Limits on short-range order in an alloy on the rectangular lattice

The infinite rectangular lattice consists of the integer points (x, y), with metric R² = x² + 2y². A fraction θ of the sites hold solute atoms (n = 1), and the rest host atoms (n = 0). Each symmetry class of pairs has a mean P = ⟨nᵢnⱼ⟩ and a Warren–Cowley parameter α = (P − θ²)/(θ − θ²).

class | R² | example | pairs per site
1 | 1 | (0,0) to (1,0) | 1
2 | 2 | (0,0) to (0,1) | 1
3 | 3 | (0,0) to (1,1) | 2

Bound α₃ from both sides, over all arrangements with (θ, α₁, α₂) = (1/2, −0.3, 0.05), (1/2, 0.05, −1), (1/4, 0.75, 0.8), (1/6, 0.8, 0.1), (2/5, 0.75, 0.75), (2/5, 0.25, −0.6), (2/5, −0.25, −0.25), (1/5, −0.2, 0.5) or (1/5, 0.5, −0.1).

An inequality that holds in every state of a small cluster can be averaged over all the cluster's symmetry images. That makes it a linear constraint on the moments (θ, P₁, P₂, P₃) in any configuration, periodic or not. Below, a, b, c, … are the values on a cluster's sites, in order, and brackets give the classes of their pairs. Coexisting domains of periodic structures attain any weighted mean of their moments.

For (1/2, −0.3, 0.05), P = (1 + α)/4.
Trivially P₁ ≥ 0, so α₁ ≥ −1. Let I be solute atoms only where x ≡ 0 mod 2 (2-site cell), with moments (1/2, 0, 1/2, 0). Pure I attains it.
On the pair a (0,0), b (1,0) [in class 1], L₁ = ⟨b(1−a)⟩ = θ − P₁ ≥ 0.
P₁ = θ − L₁ ≤ 1/2, so α₁ ≤ 1. Let II be the pure host, with moments (0, 0, 0, 0). Let III be the pure solute, with moments (1, 1, 1, 1). The mixture (1/2) II + (1/2) III attains it.

Now fix α₁ = −0.3, so that P₁ = 7/40.
Trivially P₂ ≥ 0, so α₂ ≥ −1. Let IV be solute atoms only where x + y ≡ 0 mod 2 (2-site cell), with moments (1/2, 0, 0, 1/2). Let V be solute atoms only where y ≡ 0 mod 2 (2-site cell), with moments (1/2, 1/2, 0, 0). The mixture (13/20) IV + (7/20) V attains it.
On (0,0), (0,1) [in class 2], L₂ = ⟨b(1−a)⟩ = θ − P₂ ≥ 0.
P₂ = θ − L₂ ≤ 1/2, so α₂ ≤ 1. The mixture (7/40) II + (13/20) I + (7/40) III attains it.

Now fix α₂ = 0.05, so that P₁ = 7/40 and P₂ = 21/80.
On the right triangle a (0,0), b (1,0), c (0,1) [ab in class 1; ac in 2; bc in 3], the integer N = a+b+c has ⟨N⟩ = 3θ and ⟨N²⟩ = 3θ + 2P₁ + 2P₂ + 2P₃, so (N−1)(N−2) ≥ 0 gives L₃ = 1 − 3θ + P₁ + P₂ + P₃ ≥ 0.
P₃ = 3θ + L₃ − 1 − P₁ − P₂ ≥ 1/16, so α₃ ≥ −3/4. The mixture (1/8) IV + (21/40) I + (7/20) V attains it.
On the sites of L₃, (a+b−c)(a+b−c−1) ≥ 0 gives L₄ = θ + P₁ − P₂ − P₃ ≥ 0.
P₃ = θ + P₁ − P₂ − L₄ ≤ 33/80, so α₃ ≤ 13/20. The mixture (7/40) II + (19/40) IV + (7/40) I + (7/40) III attains it. These bounds on α₃ span 70% of a lone pair's range, −1 to 1.

For (1/2, 0.05, −1), P = (1 + α)/4, so P₁ = 21/80 and P₂ = 0.
P₃ = 3θ + L₃ − 1 − P₁ − P₂ ≥ 19/80, so α₃ ≥ −1/20. The mixture (19/40) IV + (21/40) V attains it.
On the sites of L₃, (a−b+c)(a−b+c−1) ≥ 0 gives L₅ = θ − P₁ + P₂ − P₃ ≥ 0.
P₃ = θ − P₁ + P₂ − L₅ ≤ 19/80, so α₃ ≤ −1/20. The mixture (19/40) IV + (21/40) V attains it. That forces α₃ = −1/20.

For (1/4, 0.75, 0.8), P = (1 + 3α)/16, so P₁ = 13/64 and P₂ = 17/80.
On the sites of L₃, (b+c−a)(b+c−a−1) ≥ 0 gives L₆ = θ − P₁ − P₂ + P₃ ≥ 0.
P₃ = P₁ + P₂ + L₆ − θ ≥ 53/320, so α₃ ≥ 11/20. The mixture (213/320) II + (3/32) I + (3/40) V + (53/320) III attains it.
P₃ = θ + P₁ − P₂ − L₄ ≤ 77/320, so α₃ ≤ 19/20. The mixture (45/64) II + (3/40) IV + (3/160) I + (13/64) III attains it. These bounds on α₃ span 30% of a lone pair's range, −1/3 to 1. They rule out α₃ = 0.

For (1/6, 0.8, 0.1), P = (1 + 5α)/36, so P₁ = 5/36 and P₂ = 1/24.
P₃ = P₁ + P₂ + L₆ − θ ≥ 1/72, so α₃ ≥ −1/10. The mixture (49/72) II + (1/18) I + (1/4) V + (1/72) III attains it.
P₃ = θ − P₁ + P₂ − L₅ ≤ 5/72, so α₃ ≤ 3/10. The mixture (17/24) II + (1/18) IV + (7/36) V + (1/24) III attains it. These bounds on α₃ span 33% of a lone pair's range, −1/5 to 1.

For (2/5, 0.75, 0.75), P = (4 + 6α)/25, so P₁ = 17/50 and P₂ = 17/50.
P₃ = P₁ + P₂ + L₆ − θ ≥ 7/25, so α₃ ≥ 1/2. The mixture (12/25) II + (3/25) I + (3/25) V + (7/25) III attains it.
P₃ = θ + P₁ − P₂ − L₄ ≤ 2/5, so α₃ ≤ 1. The mixture (27/50) II + (3/25) IV + (17/50) III attains it. These bounds on α₃ span 30% of a lone pair's range, −2/3 to 1. They rule out α₃ = 0.

For (2/5, 0.25, −0.6), P = (4 + 6α)/25, so P₁ = 11/50 and P₂ = 2/125.
On the rectangle a (0,0), b (1,0), c (0,1), d (1,1) [ab, cd in 1; ac, bd in 2; ad, bc in 3], N = a+b+c+d has ⟨N⟩ = 4θ and ⟨N²⟩ = 4θ + 4P₁ + 4P₂ + 4P₃, so (N−1)(N−2) ≥ 0 gives L₇ = 1 − 4θ + 2P₁ + 2P₂ + 2P₃ ≥ 0.
P₃ = (4θ + L₇ − 1 − 2P₁ − 2P₂)/2 ≥ 8/125, so α₃ ≥ −2/5. Let VI be solute atoms only where 2x + y ≡ 0 mod 4 (4-site cell), with moments (1/4, 0, 0, 0). The mixture (2/5) VI + (16/125) IV + (4/125) I + (11/25) V attains it.
P₃ = θ − P₁ + P₂ − L₅ ≤ 49/250, so α₃ ≤ 3/20. The mixture (27/125) II + (9/25) IV + (51/125) V + (2/125) III attains it. These bounds on α₃ span 33% of a lone pair's range, −2/3 to 1.

For (2/5, −0.25, −0.25), P = (4 + 6α)/25, so P₁ = 1/10 and P₂ = 1/10.
P₃ = (4θ + L₇ − 1 − 2P₁ − 2P₂)/2 ≥ 1/10, so α₃ ≥ −1/4. The mixture (2/5) VI + (1/5) IV + (1/5) I + (1/5) V attains it.
P₃ = θ + P₁ − P₂ − L₄ ≤ 2/5, so α₃ ≤ 1. The mixture (3/10) II + (3/5) IV + (1/10) III attains it. These bounds on α₃ span 75% of a lone pair's range, −2/3 to 1.

For (1/5, −0.2, 0.5), P = (1 + 4α)/25, so P₁ = 1/125 and P₂ = 3/25.
Trivially P₃ ≥ 0, so α₃ ≥ −1/4. The mixture (57/125) II + (36/125) VI + (6/25) I + (2/125) V attains it.
P₃ = θ + P₁ − P₂ − L₄ ≤ 11/125, so α₃ ≤ 3/10. The mixture (76/125) II + (4/25) IV + (28/125) I + (1/125) III attains it. These bounds on α₃ span 44% of a lone pair's range, −1/4 to 1.

For (1/5, 0.5, −0.1), P = (1 + 4α)/25, so P₁ = 3/25 and P₂ = 3/125.
Trivially P₃ ≥ 0, so α₃ ≥ −1/4. The mixture (61/125) II + (28/125) VI + (6/125) I + (6/25) V attains it.
P₃ = θ − P₁ + P₂ − L₅ ≤ 13/125, so α₃ ≤ 2/5. The mixture (78/125) II + (4/25) IV + (24/125) V + (3/125) III attains it. These bounds on α₃ span 52% of a lone pair's range, −1/4 to 1.

The searches whose results were kept took under 0.01 s, with candidate clusters and inequalities already listed.